Effective mass along ∇z from the ground state's density, in a monoclinic lattice with space group P2/m

In the infinite continuum, H = −∇² + (∇²√ρ)/√ρ has ground state √ρ, where

ρ = 1 − 0.3 C₁ + 0.3 C₂ − 0.25 C₃
C₁ = cos y
C₂ = cos x cos y
C₃ = cos z

The coordinates are the phases of the reciprocal basis vectors, in which ∇² = ∂x² + 0.5∂x∂z + 0.75∂y² + 2∂z². For small k along ∇z the lowest band is φ|k|². Bound φ = m/m*, which is also a mean-field condensate's superfluid fraction at this density.

Bounds are rounded outwards (lower ones down, upper ones up). Percentages come from the printed numbers.

For periodic u, the state √ρ exp(iκ(z + u)) has energy κ²J, where J = ⟨ρ|∇(z + u)|²⟩ is a mean over the cell. The best u is exact to order κ², so φ = min J/2. Term by term, 0.15 ≤ ρ ≤ 1.85, so φ ≥ 0.15. By Cauchy–Schwarz, any conserved current also gives a lower bound. A uniform one gives φ ≥ 1/⟨1/ρ⟩ ≥ 0.86. At fixed z, ρ averages to 1 − 0.25 cos z, so the best u(z) gives the harmonic mean of that, φ ≤ 0.969.

Any u has a residual r = ∇·ρ∇(z + u), and correcting it would lower J by exactly ⟨r (−∇·ρ∇)⁻¹ r⟩. Replacing ρ there by its extremes puts the minimum between J − R/0.15 and J − R/1.85, where R = ⟨r (−∇²)⁻¹ r⟩. These ten waves are needed, with −∇²f = tf:

wave | t | mean square
f₁ = sin x cos y | 1.75 | 1/4
f₂ = sin z | 2 | 1/2
f₃ = sin x | 1 | 1/2
f₄ = cos y sin z | 2.75 | 1/4
f₅ = sin(x − z) cos y | 3.25 | 1/4
f₆ = sin 2x | 4 | 1/2
f₇ = sin x cos 2y | 4 | 1/4
f₈ = sin(x + z) cos y | 4.25 | 1/4
f₉ = sin 2x cos 2y | 7 | 1/4
f₁₀ = sin 2z | 8 | 1/2

∇z·∇C₁ = 0, ∇z·∇C₂ = −0.25 f₁ and ∇z·∇C₃ = −2 f₂. So u = 0 has r = −0.075 f₁ + 0.5 f₂ and R = 0.075²×(1/4)/1.75 + 0.5²×(1/2)/2 ≈ 0.063304, giving 0.788 ≤ φ ≤ 0.983, which gains nothing from below. Next vary u in f₁ and f₂.

−∇·(C₁∇f₁) = (1/2) f₃ + (5/4) f₇
−∇·(C₂∇f₁) = (1/2) f₆ + (7/8) f₉
−∇·(C₃∇f₁) = (3/4) f₅ + f₈
−∇·(C₁∇f₂) = 2 f₄
−∇·(C₂∇f₂) = −(7/8) f₅ + (9/8) f₈
−∇·(C₃∇f₂) = 2 f₁₀

With coefficients c₁ and c₂, J = 2 + 0.0375 c₁ − 0.5 c₂ + 0.4375 c₁² + c₂². Near its minimum, u = −0.04 f₁ + 0.25 f₂ has J ≈ 1.9367 and
r = −0.005 f₁ − 0.006 f₃ + 0.15 f₄ + 0.058125 f₅ + 0.006 f₆ − 0.015 f₇ − 0.094375 f₈ + 0.0105 f₉ + 0.125 f₁₀.
Then R ≈ 0.00385 (its largest parts being 53% from f₄, 25% from f₁₀ and 14% from f₈), so 0.955 ≤ φ ≤ 0.968. The best u has the symmetry of ∇z·∇ρ, and all such waves up to a cutoff give:

symmetrized waves in u | J/2 ≤ | φ ≥ | φ ≤ | width/(1 − φ) | time
3 with t ≤ 2 | 0.969 | 0.955 | 0.968 | 38% | 5 ms
7 with t ≤ 3.5 | 0.9672 | 0.9610 | 0.9667 | 17% | 0.8 ms
16 with t ≤ 6.5 | 0.9667 | 0.9627 | 0.9664 | 11% | 0.8 ms
38 with t ≤ 10.75 | 0.96597 | 0.96570 | 0.96595 | 0.73% | 1 ms
87 with t ≤ 20 | 0.965912 | 0.965873 | 0.965909 | 0.11% | 6 ms
192 with t ≤ 34.75 | 0.9659016 | 0.9658983 | 0.9659014 | 0.0091% | 9 ms
423 with t ≤ 58.75 | 0.96590064 | 0.96590050 | 0.96590063 | 0.00038% | 31 ms

So 1.03530318 ≤ m*/m ≤ 1.03530333. Second order in ρ − 1 gives 1 − 0.063304/2, which is provably too high, by about 7.2% of 1 − φ. Along ∇x, φ lies in [0.9848, 0.9849], so that direction is lighter. Along ∇y, φ lies in [0.9413, 0.9414], so that direction is heavier.

Changing the modulation gives:

ρ | second order | certified φ
1 − 0.15 C₁ + 0.15 C₂ − 0.125 C₃ | 0.9921 | [0.9919, 0.9920]
1 + 0.3 C₂ − 0.25 C₃ | 0.9683 | [0.9673, 0.9674]
1 − 0.3 C₁ − 0.25 C₃ | 0.9688 | [0.9670, 0.9671]
1 − 0.3 C₁ + 0.3 C₂ | 0.9996 | [0.9995, 0.9996]